A lower bound from overlapping impurity models for a 10-site piece of the triangular lattice in the Hubbard model

The sites, with one orbital each, lie on a triangular grid:

 1   2   3   4
   5   6   7   8   9
                10

The 16 nearest-neighbour bonds are 1–2–3–4, 5–6–7–8–9–10, 1–5, 2–5, 2–6, 3–6, 3–7, 4–7, 4–8 and 8–10. The Hamiltonian is H = −t Σ hᵢⱼ + U Σ nᵢ↑nᵢ↓, where hᵢⱼ = Σσ (c†ᵢσ cⱼσ + h.c.) hops along a bond. Here t = 1 and U = 4, so energies are in units of t.

We bound E₀, the lowest energy of this finite lattice model with nine electrons, by writing H as small impurity models plus free electrons.

Bounds are rounded outwards (lower ones down, upper ones up). Gaps and their percentages come from the printed numbers.

The one-electron levels are −3.521, −2.435, −1.472, −0.137, 0.347, 1 (twice), 1.311, 1.870 and 2.037, so nine free electrons leave an open shell, with one in the orbital at 0.347. The best determinant found gives −7.455 and a Lanczos vector of spin 1/2 over 52,920 determinants gives E₀ ≤ −8.890. The difference, 1.435, serves as the correlation energy.

Let P be the spin-summed density matrix of free electrons at a temperature τ. For τ = 1, the best of seven tried for single sites, the chemical potential is −0.10 and the occupations, each rounded from its full value, are 1.94, 1.82, 1.60, 1.02, 0.78, 0.50 (×2), 0.39, 0.24 and 0.21. In P, site i is tied to just one other orbital, its bath fᵢ ∝ Σ Pᵢⱼcⱼ over j ≠ i. Since 4n↑n↓ = 2(n − 1)² + 2(n − 1), we take from H, for each site, the two-orbital piece 2(nᵢ − 1)² − vΣσ(c†ᵢσfᵢσ + h.c.) + a(nᵢ − 1) + b(Σσ f†ᵢσfᵢσ − 1), with fᵢ normalized. What remains has no interaction, and the lowest energies of all the parts add up to a lower bound, although the fᵢ overlap. A piece's lowest energy is taken over all electron numbers. Below, fᵢ is row i of 100P, rounded and without its smallest entries, for the first of the equivalent sites; v, a and b are tuned; and the slack is the piece's mean in the symmetry-averaged trial state less its bound.

sites | fᵢ ∝ | v | a | b | energy ≥ | slack
1 | 38c₅ + 36c₂ − 5c₇ − 4c₃ − 4c₆ | 0.49 | 0.22 | −0.23 | −0.4125 | 0.144
2 | 36c₁ + 36c₅ + 32c₆ + 31c₃ − 5c₈ − 4c₄ − 4c₇ | 0.67 | 0.25 | −0.57 | −0.7247 | 0.193
3 | 33c₄ + 33c₆ + 33c₇ + 31c₂ − 5c₅ − 4c₁ − 4c₉ − 4c₁₀ − 3c₈ | 0.54 | 0.22 | −0.39 | −0.4974 | 0.225
4 | 36c₇ + 34c₈ + 33c₃ − 5c₅ − 5c₆ − 4c₂ − 3c₉ − 3c₁₀ | 0.54 | 0.29 | −0.4 | −0.5044 | 0.187
5 | 38c₁ + 36c₂ + 32c₆ − 5c₃ − 5c₄ − 3c₇ | 0.52 | 0.29 | −0.35 | −0.4696 | 0.174
6 | 33c₃ + 32c₂ + 32c₅ + 31c₇ − 5c₄ − 4c₁ − 4c₈ | 0.63 | 0.11 | −0.49 | −0.6354 | 0.232
7 | 36c₄ + 33c₃ + 32c₈ + 31c₆ − 5c₁ − 4c₂ − 3c₅ − 3c₉ − 3c₁₀ | 0.63 | 0.3 | −0.52 | −0.6597 | 0.200
8 | 37c₉ + 37c₁₀ + 34c₄ + 32c₇ − 5c₂ − 4c₆ − 3c₃ | 0.65 | 0.34 | −0.56 | −0.7032 | 0.188
9, 10 | 42c₁₀ + 37c₈ − 4c₃ − 3c₄ − 3c₇ | 0.55 | 0.43 | −0.35 | −0.5288 | 0.093

The 10 pieces add up to at least −5.6645. H's one-body matrix less theirs has eigenvalues e = −0.683, −0.201, −0.067, −0.061, −0.058, −0.056, 0.160, 0.358, 0.923 and 1.016, and the remainder is Σ e(n − 1) over those orbitals, plus (U/2)(9 − 10) = −2. With 9 electrons Σ e(n − 1) is at least −3.413, so E₀ ≥ −2 − 3.413 − 5.6645 = −11.0775. The 10 pieces' slacks add up to 1.729, which is 79% of the 2.1875 between this and the upper bound.

With P unrounded, τ sets how far the baths reach. A piece can also be a bond with its baths (orthogonalized to it and each other), any one-body terms and tuned shares of U. Each bound is found and verified in about 0.2 s for sites and 1.8 s for bonds, and gaps are shares of the correlation energy.

τ | neighbours' share of Σ Pᵢⱼ², i ≠ j | E₀ ≥ from 10 sites | gap | E₀ ≥ from 16 bonds | gap
0.1 | 83% | −11.727 | 198% | −10.130 | 86%
0.2 | 86% | −11.619 | 190% | −10.114 | 85%
0.3 | 89% | −11.420 | 176% | −10.113 | 85%
0.5 | 94% | −11.162 | 158% | −10.104 | 85%
0.7 | 97% | −11.128 | 156% | −10.046 | 81%
1 | 99% | −11.079 | 153% | −9.964 | 75%
2 | 99.9% | −11.090 | 153% | −9.905 | 71%

Without baths, the bounds and gaps are −14.762 (409%) for sites, −13.372 (312%) for bonds, −11.427 (177%) for triples and −10.362 (103%) for connected sets of four. At best, −9.905 ≤ E₀ ≤ −8.890. At other U, the best of those temperatures give:

U | best determinant | E₀ ≤ | τ | E₀ ≥ from sites | gap | τ | E₀ ≥ from bonds | gap
0.5 | −13.7771 | −13.8096 | 0.1 | −14.0863 | 851% | 0.1 | −13.8650 | 170%
1 | −12.775 | −12.905 | 0.1 | −13.473 | 437% | 0.1 | −13.070 | 127%
2 | −10.786 | −11.301 | 1 | −12.424 | 218% | 0.2 | −11.773 | 92%
8 | −4.880 | −6.448 | 2 | −9.779 | 212% | 2 | −8.016 | 100%